The second gap of the optical superlattice 5 cos 2x − 4 cos 4x + 4 cos 8x

An atom on the infinite line has H = −d²/dx² + V with V = 5 cos 2x − 4 cos 4x + 4 cos 8x, of period π, in recoil units. Bound the gap between bands 2 and 3.

Bounds are rounded outwards (lower ones down, upper ones up). Percentages, and bounds on the gap for this V, come from the printed numbers.

V is even, so by Floquet theory gap n lies between the levels aₙ and bₙ that grow out of cos nx and sin nx. Here they are a₂ and b₂, of period π. Subdividing the period proves V ≥ v = −8.53, against −13 from the amplitudes alone.

a₂ is the second level among 1, cos 2x, cos 4x, …, where
V × 1 = 5 cos 2x − 4 cos 4x + 4 cos 8x
V cos 2x = 2.5 − 2 cos 2x + 2.5 cos 4x + 2 cos 10x
V cos 4x = −2 + 2.5 cos 2x + 2 cos 4x + 2.5 cos 6x − 2 cos 8x + 2 cos 12x
V cos 6x = 2.5 cos 4x + 2.5 cos 8x − 2 cos 10x + 2 cos 14x
V cos 8x = 2 − 2 cos 4x + 2.5 cos 6x + 2.5 cos 10x − 2 cos 12x + 2 cos 16x
Twice the mean of f(H − E)g, for f and g up to cos 8x, is the matrix

  [−2E, 5, −4, 0, 4]
  [5, 2 − E, 2.5, 0, 0]
  [−4, 2.5, 18 − E, 2.5, −2]
  [0, 0, 2.5, 36 − E, 2.5]
  [4, 0, −2, 2.5, 64 − E]

At E = 4.616 its pivots in Gaussian elimination (exact in sign) are −9.23, 0.0920, 13.9, 30.9 and −0.252. As two are negative, min–max gives a₂ < 4.616. On the omitted waves H − E ≥ q² + v − E, where q ≥ 10 is the wave number. So the Schur complement is at least the matrix minus Σ uuᵀ/(q² + v − E), with u each wave's column of couplings. For the lower bound take E = 4.589:

omitted | u | denominator
cos 10x | (0, 2, 0, −2, 2.5) | 100 − 8.53 − 4.589 = 86.881
cos 12x | (0, 0, 2, 0, −2) | 144 − 8.53 − 4.589 = 130.881
cos 14x | (0, 0, 0, 2, 0) | 196 − 8.53 − 4.589 = 182.881
cos 16x | (0, 0, 0, 0, 2) | 256 − 8.53 − 4.589 = 242.881

The entries that change are
(2, 2): −2.589 − 4/86.881 ≈ −2.63504
(2, 4): 0 + 4/86.881 ≈ 0.04604
(2, 5): 0 − 5/86.881 ≈ −0.05755
(3, 3): 13.411 − 4/130.881 ≈ 13.38044
(3, 5): −2 + 4/130.881 ≈ −1.96944
(4, 4): 31.411 − 4/86.881 − 4/182.881 ≈ 31.34309
(4, 5): 2.5 + 5/86.881 ≈ 2.55755
(5, 5): 59.411 − 6.25/86.881 − 4/130.881 − 4/242.881 ≈ 59.29203

The pivots become −9.18, 0.0889, 14.0, 30.9 and 0.757. As only one is negative, a₂ ≥ 4.589.

b₂ is the lowest level among sin 2x, sin 4x, sin 6x, …, where
V sin 2x = 2 sin 2x + 2.5 sin 4x − 4 sin 6x + 2 sin 10x
V sin 4x = 2.5 sin 2x − 2 sin 4x + 2.5 sin 6x − 2 sin 8x + 2 sin 12x
V sin 6x = −4 sin 2x + 2.5 sin 4x + 2.5 sin 8x − 2 sin 10x + 2 sin 14x
V sin 8x = −2 sin 4x + 2.5 sin 6x + 2.5 sin 10x − 2 sin 12x + 2 sin 16x
V sin 10x = 2 sin 2x − 2 sin 6x + 2.5 sin 8x + 2.5 sin 12x − 2 sin 14x + 2 sin 18x
Up to sin 10x the matrix is

  [6 − E, 2.5, −4, 0, 2]
  [2.5, 14 − E, 2.5, −2, 0]
  [−4, 2.5, 36 − E, 2.5, −2]
  [0, −2, 2.5, 64 − E, 2.5]
  [2, 0, −2, 2.5, 100 − E]

At E = 4.584 its pivots are 1.42, 5.00, 1.84, 36.9 and −1.43. As one is negative, b₂ < 4.584. For the lower bound take E = 4.58:

omitted | u | denominator
sin 12x | (0, 2, 0, −2, 2.5) | 144 − 8.53 − 4.58 = 130.89
sin 14x | (0, 0, 2, 0, −2) | 196 − 8.53 − 4.58 = 182.89
sin 16x | (0, 0, 0, 2, 0) | 256 − 8.53 − 4.58 = 242.89
sin 18x | (0, 0, 0, 0, 2) | 324 − 8.53 − 4.58 = 310.89

The entries that change are
(2, 2): 9.42 − 4/130.89 ≈ 9.38944
(2, 4): −2 + 4/130.89 ≈ −1.96944
(2, 5): 0 − 5/130.89 ≈ −0.03820
(3, 3): 31.42 − 4/182.89 ≈ 31.39813
(3, 5): −2 + 4/182.89 ≈ −1.97813
(4, 4): 59.42 − 4/130.89 − 4/242.89 ≈ 59.37297
(4, 5): 2.5 + 5/130.89 ≈ 2.53820
(5, 5): 95.42 − 6.25/130.89 − 4/182.89 − 4/310.89 ≈ 95.33751

The pivots become 1.42, 4.99, 1.88, 37.7 and 1.21. As none is negative, b₂ ≥ 4.58.

So 0.005 ≤ a₂ − b₂ ≤ 0.036. With other numbers of waves in each sector:

waves | b₂ | a₂ | uncertainty/gap | time
2 | [4.33, 5.29] | [4.56, 4.68] | 9404% | 2 ms
3 | [4.574, 4.625] | [4.578, 4.669] | 1236% | 2 ms
4 | [4.578, 4.610] | [4.578, 4.669] | 1071% | 2 ms
5 | [4.5803, 4.5837] | [4.589, 4.616] | 265% | 2 ms
6 | [4.58046, 4.58108] | [4.591971, 4.592004] | 5.7% | 7 ms
7 | [4.580486, 4.580498] | [4.591971, 4.591997] | 0.33% | 3 ms
8 | [4.5804872, 4.5804903] | [4.591971, 4.591990] | 0.19% | 2 ms
9 | [4.58048732, 4.58048755] | [4.5919719, 4.5919750] | 0.029% | 2 ms
10 | [4.58048732, 4.58048736] | [4.59197205, 4.59197206] | 0.00044% | 2 ms

The gap therefore lies in [0.01148469, 0.01148474].

Perturbatively, a₂ − b₂ is about twice the amplitude for scattering from wave number −2 to 2. Keeping only forward steps:
−2 → 0 → 2: 2.5×2.5/4 ≈ 1.5625
−2 → 2: −2
Twice their sum is about −0.875, with the wrong sign.

Changing one amplitude:

amplitude of cos 8x | a₂ − b₂
−4 | [−1.17, −1.16]
0 | [−0.611, −0.610]
2 | [−0.307, −0.306]
4 | [0.0114, 0.0115]
8 | [0.667, 0.668]
12 | [1.32, 1.33]

The change of sign proves that gap 2 closes for some amplitude between 2 and 4.